Intermediate Hamiltonians for a spiked oscillator

In the continuum in three dimensions, H = −∇² + V(r) (ħ = 1, mass ½), with V(r) = r² + 10/r^(5/2). Bound the lowest level E with ℓ = 0 and with ℓ = 1, by splitting off a solvable harmonic Hamiltonian H₀ and projecting the rest on N functions. Errors, in brackets, are relative to the kinetic energy.

Bounds are rounded outwards (lower ones down, upper ones up). Errors come from the printed numbers.

Write H = H₀ + W with W > 0. By Cauchy–Schwarz, W ≥ Σ|i⟩(B⁻¹)ᵢⱼ⟨j| for any N functions, where Bᵢⱼ = ⟨i|1/W|j⟩. Bazley takes H₀'s lowest eigenstates, so the levels are bounded below by those of an N×N matrix, but capped at the first level of H₀ that is left out. Ritz's upper bound uses ⟨i|W|j⟩ in place of B⁻¹. Integrals and eigenvalues are enclosed in interval arithmetic, and errors are measured from the middle of a validated node count's interval. The tables give that matrix's lowest eigenvalue, the cap, and the resulting bounds.

For ℓ = 0, 7.73511 < E < 7.73512, with a kinetic energy near 1.14, and the next level is between 11.90629 and 11.90630, with a kinetic energy near 3.20. The base potential r² leaves W = 10/r^(5/2). H₀'s levels begin 3, 7 and 11, and its first two reduced radial functions are r e^(−r²/2) and (1 − 2r²/3)r e^(−r²/2). In the first, ⟨1/W⟩ ≈ 0.181484, whose inverse 5.51013 replaces ⟨W⟩ ≈ 40.9106. For N = 2, with normalized functions, B ≈ [[0.1814839, −0.1852263], [−0.1852263, 0.5217663]] and B⁻¹ ≈ [[8.64089, 3.06750], [3.06750, 3.00553]].
N | matrix's lowest | cap | lower | Ritz | lower, next level
1 | 8.510 | 7 | 7.00 (64%) | 44.0 (3180%) | 7.00 (153%)
2 | 7.6486 | 11 | 7.648 (7.6%) | 7.96 (20%) | 11.00 (28%)
3 | 7.7073 | 15 | 7.707 (2.5%) | 7.779 (3.8%) | 11.68 (7.1%)
4 | 7.72297 | 19 | 7.722 (1.2%) | 7.752 (1.5%) | 11.828 (2.4%)
6 | 7.73159 | 27 | 7.7315 (0.32%) | 7.7389 (0.33%) | 11.887 (0.60%)
The cap sets the lower bound on E at N = 1.

Lowering the base to r² − 6 makes W more nearly constant, but lowers the caps. In its lowest state, ⟨1/W⟩ ≈ 0.0700581, whose inverse 14.2739 replaces ⟨W⟩ ≈ 46.9106. For N = 2, with normalized functions, B ≈ [[0.0700581, −0.0333013], [−0.0333013, 0.0999377]] and B⁻¹ ≈ [[16.9602, 5.65150], [5.65150, 11.8894]].
N | matrix's lowest | cap | lower | Ritz | lower, next level
1 | 11.274 | 1 | 1.00 (591%) | 44.0 (3180%) | 1.0 (341%)
2 | 7.7480 | 5 | 5.00 (240%) | 7.96 (20%) | 5.00 (216%)
3 | 7.73102 | 9 | 7.7310 (0.36%) | 7.779 (3.8%) | 9.00 (91%)
4 | 7.73206 | 13 | 7.7320 (0.27%) | 7.752 (1.5%) | 11.895 (0.35%)
6 | 7.733897 | 21 | 7.7338 (0.12%) | 7.7389 (0.33%) | 11.9007 (0.17%)
The cap sets the lower bound on E at N = 1 and 2.
The lowered base gives the better lower bound on E at N = 3, 4 and 6.

For ℓ = 1, 8.3305273 < E < 8.3305274, with a kinetic energy near 1.70, and the next level is between 12.477490 and 12.477492, with a kinetic energy near 3.73. With the base r², H₀'s levels begin 5, 9 and 13, and its first two reduced radial functions are r²e^(−r²/2) and (1 − 2r²/5)r²e^(−r²/2). In the first, ⟨1/W⟩ ≈ 0.3327205, whose inverse 3.00553 replaces ⟨W⟩ ≈ 6.81844. For N = 2, with normalized functions, B ≈ [[0.332721, −0.263039], [−0.263039, 0.707031]] and B⁻¹ ≈ [[4.25782, 1.58405], [1.58405, 2.00368]].
N | matrix's lowest | cap | lower | Ritz | lower, next level
1 | 8.006 | 9 | 8.00 (19%) | 11.82 (205%) | 9.00 (93%)
2 | 8.32210 | 13 | 8.3221 (0.50%) | 8.3334 (0.17%) | 11.93 (15%)
3 | 8.329761 | 17 | 8.32976 (0.045%) | 8.33088 (0.021%) | 12.464 (0.36%)
4 | 8.330352 | 21 | 8.33035 (0.010%) | 8.33088 (0.021%) | 12.4761 (0.037%)
6 | 8.330390 | 29 | 8.33039 (0.0081%) | 8.33078 (0.015%) | 12.47692 (0.015%)

Lowering the base to r² − 6 makes W more nearly constant, but lowers the caps. In its lowest state, ⟨1/W⟩ ≈ 0.0972484, whose inverse 10.2829 replaces ⟨W⟩ ≈ 12.8184. For N = 2, with normalized functions, B ≈ [[0.0972484499, −0.0274958725], [−0.0274958725, 0.111400723]] and B⁻¹ ≈ [[11.054374, 2.7284352], [2.7284352, 9.6500335]].
N | matrix's lowest | cap | lower | Ritz | lower, next level
1 | 9.283 | 3 | 3.00 (314%) | 11.82 (205%) | 3.00 (254%)
2 | 8.330826 | 7 | 7.00 (78%) | 8.3334 (0.17%) | 7.00 (147%)
3 | 8.330415 | 11 | 8.33041 (0.0069%) | 8.33088 (0.021%) | 11.00 (40%)
4 | 8.3304399 | 15 | 8.330439 (0.0052%) | 8.33088 (0.021%) | 12.47713 (0.0097%)
6 | 8.3304438 | 23 | 8.330443 (0.0050%) | 8.33078 (0.015%) | 12.47715 (0.0091%)
The cap sets the lower bound on E at N = 1 and 2.
The lowered base gives the better lower bound on E at N = 3, 4 and 6.